Local-energy lower bounds in the S sector of charges −2, −1, +2 with masses 1, 4, 1

Particles 1, 2 and 3 have charges −2, −1, +2 and masses 1, 4, 1, and move in continuous space. With ħ = 1,
H = p₁²/2 + p₂²/8 + p₃²/2 − 4/r₁ − 2/r₂ + 2/r₁₂,
where r₁ and r₂ are measured from particle 3 and p₃ = −p₁ − p₂.
The S sector has L = 0 and even parity. Its continuum starts at E∞ = −4, the 1s energy of the pair (1, 3), whose reduced mass is 0.5. Bound the bottom E₁ of its spectrum from below without knowing any higher level, with gaps relative to |E∞|.

Bounds are rounded outwards (lower ones down, upper ones up). Gaps come from the printed numbers, as does the final percentage, which is rounded up.

Barta's inequality. Take φ = exp(−S), which needn't be normalizable. Writing ψ = φf gives ⟨H⟩ = ∫ |φ|² Σᵢ|∇ᵢf|²/(2mᵢ) + ⟨Hφ/φ⟩, so E₁ is at least the infimum of the local energy Hφ/φ = V + Σᵢ(ΔᵢS − |∇ᵢS|²)/(2mᵢ). The poles of the potential V cancel if S's slope in each distance is exactly that pair's reduced mass times its attraction, here 0.5 × 4, 0.8 × 2 and −0.8 × 2. That gives S₀ = 2r₁ + 1.6r₂ − 1.6r₁₂ and, with θᵢ the angle at particle i,
Hφ/φ = −7.2 + 3.2 cos θ₁ + 0.64 cos θ₂ − 3.2 cos θ₃.
This is least on a straight line, since a stationary triangle would need all three cosines' coefficients to share a strict sign. With particle 1, 2 or 3 in the middle it is −12.96, −7.84 or −0.16, so E₁ ≥ −12.96. Dropping the repulsion and p₃² gives −16, which is worse. From above, 126 Hylleraas terms reach only −3.99958, so the bound is E₁ ≤ E∞ ≤ −4.0000.

Cubic corrections. Take S = S₀ + P/(ℓ² + r₁² + r₂²) with ℓ = 0.8, where the cubic P leaves those slopes unchanged wherever two particles meet. Hφ/φ is concave in P, so the best P solves a convex problem. Its terms were dropped one at a time, always the one least missed on a sample of triangles. The table admits them in the reverse order, and gives the best bound so far:
term added | E₁ ≥ | gap/|E∞|
r₁₂² | −12.96 | 2.2
r₂(r₁² − r₁₂²) | −10.06 | 1.5
r₁³ | −9.21 | 1.3
r₁₂³ | −9.12 | 1.3
[r₁r₂(r₁ + r₂ − r₁₂) + r₁₂(r₁² + r₂²)/2] | −8.96 | 1.2
r₁(r₂² − r₁₂²) | −7.97 | 0.99
r₂³ | −7.25 | 0.81
r₁² | −6.79 | 0.70
r₂² | −6.71 | 0.68
r₁₂(r₁² − r₂²) | −6.68 | 0.67
With all the terms, ℓ = 0.4 gives −7.12, ℓ = 2 gives −7.47 and ℓ = 4 gives −9.28.

Certificates. Clearing denominators turns Hφ/φ − E into a polynomial of degree 11, and its Bernstein coefficients are checked to be nonnegative on boxes of size and shape that cover all triangles, however large. With P's coefficients rounded, which can cost a little,
P = 0.78r₁₂² − 0.86r₂(r₁² − r₁₂²) proves E₁ ≥ −10.07;
P = 0.887r₁₂² − 1.56r₁³ − 0.503r₁₂³ − 1.17r₁(r₂² − r₁₂²) − 1.19r₂(r₁² − r₁₂²) + 1.61[r₁r₂(r₁ + r₂ − r₁₂) + r₁₂(r₁² + r₂²)/2] proves E₁ ≥ −8.02;
P = 0.54r₁² + 0.78r₁₂² − 1.9r₁³ − 0.65r₂³ − 0.97r₁₂³ − 1.7r₁(r₂² − r₁₂²) − 1.8r₂(r₁² − r₁₂²) + 2.3[r₁r₂(r₁ + r₂ − r₁₂) + r₁₂(r₁² + r₂²)/2] proves E₁ ≥ −6.86. On a few triangles, the local energy of S₀ compares as follows with that for the last P, whose three parts use the unrounded slopes:
r₁, r₂, r₁₂ | Hφ/φ for S₀ | S's three slopes | V | terms linear in S | quadratic term | Hφ/φ
0.3, 0.6, 0.3 | −13.0 | 2.06, 1.37, −0.441 | −10.0 | 15.3 | −9.1 | −3.8
0.3, 0.6, 0.6 | −6.6 | 2.04, 1.51, 0.143 | −13.3 | 15.5 | −6.5 | −4.3
0.6, 0.3, 0.3 | −7.8 | 1.19, 1.73, −0.457 | −6.67 | 9.14 | −5.11 | −2.64
0.6, 0.9, 1.2 | −3.6 | 1.54, 1.35, 0.677 | −7.2 | 4.6 | −4.2 | −6.8
0.6, 3, 3 | −6.6 | 1.92, 0.685, 0.763 | −6.7 | 6.3 | −4.7 | −5.1
1.2, 1.5, 0.3 | −13.0 | 1.31, 1.58, −0.872 | 2.0 | 0.6 | −6.6 | −4.0
1.5, 0.6, 1.2 | −6.5 | 5.05e-4, 1.93, 0.654 | −4.3 | 4.7 | −2.5 | −2.1
1.8, 2.4, 3 | −4.8 | 0.690, 1.17, 0.805 | −2.39 | 0.43 | −2.26 | −4.22

What holds the cubic bound down at ℓ = 0.8. The dual optimum (uncertified) is a distribution over the triangles where Hφ/φ is least. Each row merges nearby triangles and shows the heaviest:
weight | r₁, r₂, r₁₂
45% | 0.65, 0.89, 1.25
19% | 0.331, 0.331, ≈ 0 (flat)
19% | infinitely large, as 1.00 : 1.00 : ≈ 0 (flat)
8% | infinitely large, as ≈ 0 : 1.00 : 1.00 (flat)
6% | 0.758, ≈ 0, 0.758 (flat)
3% | ≈ 0, 0.893, 0.893 (flat)
< 1% | all others

Higher degrees. Take S = S₀ + P/(ℓ² + r₁² + r₂²)ⁿ, with P of degree 2n + 1 and ℓ from a coarse scan:
n | coefficients | ℓ | E₁ ≥ | gap/|E∞| | seconds
1 | 10 | 0.8 | −6.68 | 0.67 | 1
2 | 40 | 1 | −4.211 | 0.053 | 7
3 | 98 | 1 | −4.0113 | 0.0028 | 60
So −4.0113 ≤ E₁ ≤ −4.0000. That doesn't decide whether particle 2 binds, but any binding is under 0.29% of |E∞|.